Sum-rule bounds on the π polarizability of the p-benzosemiquinone anion

The p-benzosemiquinone anion, C₆H₄O₂⁻, is the planar ring C(O)–CH–CH–C(O)–CH–CH, numbered 1 to 6 in that order, with O7 on C1 and O8 on C4. The ring atoms lie on a circle in the yz plane, with z pointing from its centre to C1 and numbers increasing from +z towards +y, and outside bonds are radial. Its bonds, and their symmetric copies, are C1–C2 = 1.45, C2–C3 = 1.38, C1–O7 = 1.27 and C–H = 1.09 Å. Ĥ is the Coulomb Hamiltonian of 9 π electrons (48 more are frozen) in 8 orbitals: π₁² π₂² π₃² π₄² π₅¹ of Hartree–Fock (ROHF) in cc-pVDZ, and the 3 virtual π combinations closest to the STO-3G space. Its rounded integrals define a finite-basis problem, not the continuum one. Energies are in Eh, with totals counted from E(ROHF) = −379.275 Eh. The spin-averaged Fock levels are π₁ −0.377 (18% each on C1 and C4), π₂ −0.325 (29% each on O7 and O8), π₃ −0.204 (27% each on O7 and O8), π₄ −0.198, π₅ 0.077 (18% each on O7 and O8), π₆ 0.409, π₇ 0.464 (32% each on C1 and C4) and π₈ 0.633 (19% each on C1 and C4). Percentages are uncertified weights of orbitals on atoms and, below, of vectors in excitations i → a of the ROHF determinant (only the largest are listed).

ψ is the lowest of 602 ²B₂g states (in D₂h). An excited state n, at ω above it, has strength s = |⟨n|Z|ψ⟩|², where Z sums the electrons' coordinates. Bound α_zz = 2Σs/ω, and likewise α_yy, in atomic units, from the sums m_k = Σsωᵏ, which are expectation values in ψ, and a sharp floor under ω. Bounds are rounded outwards. Widths are taken from the printed bounds; other table entries, intermediate steps and diagnostics use unrounded values.

Z takes ψ into 602 excited ²B₃u states, as 42% π₃ → π₅, 22% π₅ → π₇ and 16% π₄ → π₆. The lowest (75% π₃ → π₅) has ω ≥ Δ = 0.138. Both ψ and Δ come from an untimed diagonalization, and are then verified. The sums are m₀ = 11.5020, m₁ = 3.23992, m₂ = 1.11435 and m₃ = 0.466049. Putting every ω at Δ gives Unsöld's α_zz ≤ 2m₀/Δ = 23.004/0.138 ≈ 167. The mean is a₁ = m₁/m₀ = 0.28168, so by convexity α_zz ≥ 23.004/0.28168 ≈ 81.6. With the variance b₁² = m₂/m₀ − a₁² ≈ 0.017538, the worst case is a 2×2 matrix with elements a₁, b₁ and a* that has one level at Δ. That needs a* = 0.138 + 0.017538/(0.28168 − 0.138) ≈ 0.2601, so α_zz ≤ 23.004/(0.28168 − 0.017538/0.2601) ≈ 107.4. From m₃ the true element is a₂ ≈ 0.4726, and 23.004/(0.28168 − 0.017538/0.4726) ≈ 94.0 is a lower bound again. In general the sums through m_2k fix k Lanczos steps, and α_zz = 2m₀/(a₁ − b₁²/(a₂ − b₂²/…)). As the derivatives of 1/ω alternate in sign, this is too low when cut off after a_k (Gauss), and too high when closed by the a* that puts a pole at Δ (Radau):
k | a_k | b_k | a* | α_zz ≥ | ≤ | width/middle
1 | 0.2817 | 0.1324 | 0.2601 | 81.6 | 107.4 | 27%
2 | 0.4726 | 0.2874 | 0.5266 | 94.0 | 101.8 | 8.0%
3 | 0.9063 | 0.3945 | 0.5478 | 97.5 | 100.0 | 2.5%
4 | 0.9385 | 0.4710 | 0.7058 | 98.68 | 99.54 | 0.87%
5 | 1.073 | 0.5780 | 1.047 | 99.12 | 99.44 | 0.32%
6 | 1.585 | 0.7762 | 1.259 | 99.29 | 99.42 | 0.13%
7 | 1.985 | 0.9762 | 1.452 | 99.352 | 99.402 | 0.050%
8 | 2.106 | 0.8884 | 1.345 | 99.379 | 99.398 | 0.019%

The 8 steps take 2 ms. At k = 2, Gauss puts the rounded strengths 9.11 at 0.214 and 2.39 at 0.540, and Radau 4.08 at 0.138, 7.08 at 0.339 and 0.35 at 0.804. The uncertified spectrum's main lines are 2.80 at 0.138 (75% π₃ → π₅), 2.49 at 0.219 (54% π₅ → π₇) and 2.60 at 0.266 (43% π₁ → π₅). Radau's pole at Δ gives 58% of its bound, and the real level 41% of α_zz. The upper side has 30% of the unrounded slack. The oscillator strengths sum to 2m₁ = 6.48, against 9 active electrons.

Y takes ψ into 574 excited ²Au states, as 43% π₅ → π₆, 33% π₄ → π₇ and 15% π₂ → π₆. The lowest (82% π₅ → π₆) has ω ≥ Δ = 0.201. Here m₀ = 3.558, so α_yy ≤ 7.116/0.201 ≈ 35.5, and then:
k | a_k | b_k | a* | α_yy ≥ | ≤ | width/middle
1 | 0.3911 | 0.1383 | 0.3017 | 18.1 | 21.8 | 19%
2 | 0.4723 | 0.3136 | 0.7774 | 20.30 | 21.20 | 4.3%
3 | 0.9196 | 0.3262 | 0.9492 | 21.01 | 21.15 | 0.66%
4 | 1.200 | 0.4573 | 1.034 | 21.116 | 21.142 | 0.12%

By each table's last row, the difference α_zz − α_yy lies in [78.237, 78.282], and its sign is settled at k = 1. At a frequency ν < 0.138, 2/ω becomes 1/(ω − ν) + 1/(ω + ν). At k = 8, the ν² coefficient of α_zz lies in [2945, 2960], and α_zz(ν) in:
ν | k = 1 | k = 2 | k = 8
0.041 | [83.4, 115.2] | [97.3, 108.1] | [104.707, 104.759]
0.083 | [89.4, 152.2] | [109, 138] | [128.35, 128.82]
0.12 | [99.7, 347.8] | [133, 291] | [228, 241]